Choosing moments to bound the energy of a seven-site cluster with 15 bonds in the Hubbard model

The seven sites have one orbital each, and the 15 bonds are 1–2–…–7, 1–4, 1–6, 1–7, 2–7, 3–6, 3–7, 4–6, 4–7 and 5–7. The Hamiltonian is H = −t Σ hᵢⱼ + U Σ nᵢ↑nᵢ↓, where hᵢⱼ = Σσ (c†ᵢσ cⱼσ + h.c.) hops along a bond. Here t = 1 and U = 2, so energies are in units of t.

E₀ is the lowest energy of this finite lattice model with seven electrons. Which of 12 families of constraints raise a lower bound on it most cheaply?

Bounds are rounded outwards (lower ones down, upper ones up). Unless stated otherwise, gaps and percentages come from the printed numbers.

The one-electron levels are −4.477, −0.858, 0, 0.434, 1, 1.493 and 2.408, so seven free electrons leave an open shell, with one in the orbital at 0.434, at a total of −10.24. With the interaction, the best determinant found gives E₀ ≤ −6.52449, and a Lanczos vector of spin 1/2 over 1225 determinants gives E₀ ≤ −6.84114. Their difference, 0.31665, serves as the correlation energy.

A ground state chosen with total Sᶻ = ½ makes the matrix ⟨A†B⟩ positive semidefinite for A, B in any list of operators, and has ⟨A†(Σnᵢ − 7)⟩ = ⟨A†(Sᶻ − ½)⟩ = 0, so the least ⟨H⟩ under these conditions is a lower bound. The first list has 1, cᵢσ, nᵢ, nᵢ↑nᵢ↓, cᵢ↑cᵢ↓, the spins Sᵢ and their adjoints. Averaging over the four permutations of the sites that preserve H leaves 165 unknown moments, and the bound is −9.35484. No state has the optimal moments found. They make site 7 empty, single and double with probabilities p₀ = 0.000, p₁ = 1.000 and p₂ = 0.000, for which Cauchy–Schwarz limits √(⟨h₁₇⟩² + ⟨h₂₇⟩² + ⟨h₃₇⟩² + ⟨h₄₇⟩² + ⟨h₅₇⟩² + ⟨h₆₇⟩²) to √(8p₁)(√p₀ + √p₂) = 0.00, yet they have √(0.460² + 1.195² + 0.460² + 0.135² + 1.040² + 0.135²) = 1.72.

At site 2 the equations of motion are
  [c₂↑, H] = −c₁↑ − c₃↑ − c₇↑ + 2n₂↓c₂↑,
  [n₂↓c₂↑, H] = 2n₂↓c₂↑ − (n₂↓c₁↑ − S⁻₂c₁↓ + c†₁↓c₂↑c₂↓) − (n₂↓c₃↑ − S⁻₂c₃↓ + c†₃↓c₂↑c₂↓) − (n₂↓c₇↑ − S⁻₂c₇↓ + c†₇↓c₂↑c₂↓).
They suggest some of these 12 candidates, each taken together with adjoints, spin-rotated images and i ↔ j:
- Hubbard operators: nᵢ↓cᵢ↑ on the 7 sites
- bond hops: c†ᵢσ cⱼσ′ on the 15 bonds
- bond pairs: cᵢσ cⱼσ′ on the 15 bonds
- spin-dressed electrons: Sᶻᵢcⱼ↑ + S⁻ᵢcⱼ↓ on the 15 bonds
- charge-dressed electrons: nᵢcⱼ↑ on the 15 bonds
- pair-dressed holes: c†ⱼ↓cᵢ↑cᵢ↓ on the 15 bonds
- spin-3/2 operators: S⁺ᵢcⱼ↓ on the 15 bonds
- exchange operators: Sᵢ·Sⱼ on the 15 bonds
- distant spin dressings: Sᶻᵢcₖ↑ + S⁻ᵢcₖ↓ on the 6 pairs i, k two bonds apart
- distant charge dressings: nᵢcₖ↑ on the 6 pairs i, k two bonds apart
- two-site density matrices: ρ ⪰ 0 on the 15 bonds
- three-site density matrices: ρ ⪰ 0 on the 29 connected triples

Each round tries every candidate left. The table gives the share of the remaining gap that it closes, and in brackets the moments that it adds. Of those that close at least 2% and a third of the round's largest share, the best per added moment is kept. A row ends when its family is kept. We stop after six rounds. Figures for sets whose bounds aren't printed use unrounded values.

candidate | round 1 | round 2 | round 3 | round 4 | round 5 | round 6
Hubbard operators | 70% (68)
bond hops | 63% (497) | 26% (467) | 34% (427) | 3% (295) | 3% (263) | 1% (217)
bond pairs | 36% (311) | 3% (281) | 9% (281) | 0% (218) | 0% (218) | 0% (172)
spin-dressed electrons | 0% (456) | 63% (499) | 79% (683)
charge-dressed electrons | 40% (401) | 17% (417) | 19% (612) | 19% (719) | 27% (579)
pair-dressed holes | 25% (370) | 11% (456) | 13% (632) | 19% (764) | 22% (894) | 35% (980)
spin-3/2 operators | 0% (680) | 1% (730) | 1% (919) | 13% (547) | 13% (655) | 16% (683)
exchange operators | 0% (119) | 0% (119) | 0.4% (116) | 1% (57) | 1% (57) | 0.3% (57)
distant spin dressings | 0% (128) | 24% (155)
distant charge dressings | 12% (119) | 6% (143) | 9% (180) | 9% (325)
two-site density matrices | 26% (46) | 11% (0) | 13% (0) | 0.1% (0) | 0.2% (0) | 0% (0)
three-site density matrices | 57% (1964) | 51% (1896) | 45% (1844) | 13% (1452) | 11% (1366) | 9% (1198)

round | added | moments | largest block | seconds for the kept set | E₀ ≥ | gap/correlation energy
1 | Hubbard operators | 233 | 14 | 0.06 | −7.60272 | 241%
2 | distant spin dressings | 388 | 17 | 0.1 | −7.41761 | 182%
3 | spin-dressed electrons | 1071 | 32 | 1.3 | −6.96247 | 38%
4 | distant charge dressings | 1396 | 39 | 2.6 | −6.95211 | 35%
5 | charge-dressed electrons | 1975 | 49 | 7.2 | −6.92187 | 25%
6 | pair-dressed holes | 2955 | 64 | 19 | −6.89348 | 17%

The spin-dressed electrons work together with the Hubbard operators: they raise the bound by under 0.001 in round 1, but by 0.482 in round 2. Once the Hubbard operators are in, the gain from bond hops falls from 1.587 to 0.200. Leaving one family out of the final set multiplies its gap by 5.2 (Hubbard operators), 2.5 (distant spin dressings), 5.0 (spin-dressed electrons), 1.29 (distant charge dressings), 1.65 (charge-dressed electrons) and 1.54 (pair-dressed holes).

Here are some uncertified moments of the optima found, beside the symmetry-averaged trial state's. Spin correlations are left out where the energy needn't fix them yet.

moment | round 1 | round 2 | round 6 | trial state
⟨n₁⟩ | 1.034 | 1.046 | 1.167 | 1.329
⟨n₂⟩ | 1.100 | 1.094 | 1.108 | 1.108
⟨n₄⟩ | 0.971 | 0.953 | 0.818 | 0.732
⟨n₅⟩ | 1.038 | 1.050 | 1.095 | 1.027
⟨n₇⟩ | 0.851 | 0.857 | 0.826 | 0.744
⟨n₁↑n₁↓⟩ | 0.111 | 0.142 | 0.251 | 0.385
⟨n₂↑n₂↓⟩ | 0.216 | 0.217 | 0.245 | 0.253
⟨n₄↑n₄↓⟩ | 0.081 | 0.076 | 0.098 | 0.085
⟨n₅↑n₅↓⟩ | 0.122 | 0.145 | 0.196 | 0.146
⟨n₇↑n₇↓⟩ | 0.076 | 0.074 | 0.116 | 0.099
⟨h₁₂⟩ | 0.797 | 0.799 | 0.761 | 0.748
⟨h₁₄⟩ | 0.505 | 0.495 | 0.501 | 0.465
⟨h₁₇⟩ | 0.520 | 0.482 | 0.496 | 0.625
⟨h₂₇⟩ | 1.051 | 1.070 | 1.159 | 1.224
⟨h₄₅⟩ | 0.637 | 0.627 | 0.540 | 0.574
⟨S₁·S₂⟩ | – | – | −0.081 | −0.064
⟨S₁·S₄⟩ | – | – | −0.031 | −0.019
⟨S₁·S₇⟩ | – | – | −0.020 | −0.037
⟨S₂·S₇⟩ | – | – | −0.200 | −0.201

The mean occupations per one-electron orbital, each rounded on its own, are:

level | round 1 | round 2 | round 6 | trial state
−4.477 | 1.994 | 1.994 | 1.979 | 1.980
−0.858 | 1.920 | 1.928 | 1.899 | 1.881
0.000 | 1.230 | 1.223 | 1.492 | 1.936
0.434 | 1.069 | 1.089 | 1.220 | 1.026
1.000 | 0.596 | 0.543 | 0.233 | 0.042
1.493 | 0.159 | 0.150 | 0.104 | 0.058
2.408 | 0.033 | 0.074 | 0.072 | 0.077

With the multipliers checked in interval arithmetic, the families kept give −6.89348 ≤ E₀ ≤ −6.84114. For other values of U, here is the bracket with the first list and Hubbard operators, and the share of it that one more family closes. Families that would need 1800 moments or more in the original model are left out.

U | −8 | −2 | 1 | 4 | 8 | 16
E₀ ≤ | −29.609 | −14.407 | −8.418 | −4.805 | −3.010 | −1.673
E₀ ≥ | −30.946 | −14.680 | −8.554 | −6.298 | −4.668 | −2.971
bond hops | 12% | 30% | 41% | 19% | 20% | 21%
bond pairs | 0% | 0% | 10% | 0.5% | 1% | 1%
spin-dressed electrons | 11% | 34% | 70% | 60% | 73% | 84%
charge-dressed electrons | 30% | 42% | 47% | 12% | 13% | 12%
pair-dressed holes | 23% | 29% | 17% | 6% | 5% | 4%
spin-3/2 operators | 7% | 6% | 5% | 0.4% | 1% | 1%
exchange operators | 0% | 0% | 0% | 0% | 0% | 0%
distant spin dressings | 7% | 17% | 33% | 17% | 13% | 8%
distant charge dressings | 17% | 22% | 13% | 3% | 2% | 1%
two-site density matrices | 11% | 8% | 14% | 10% | 16% | 23%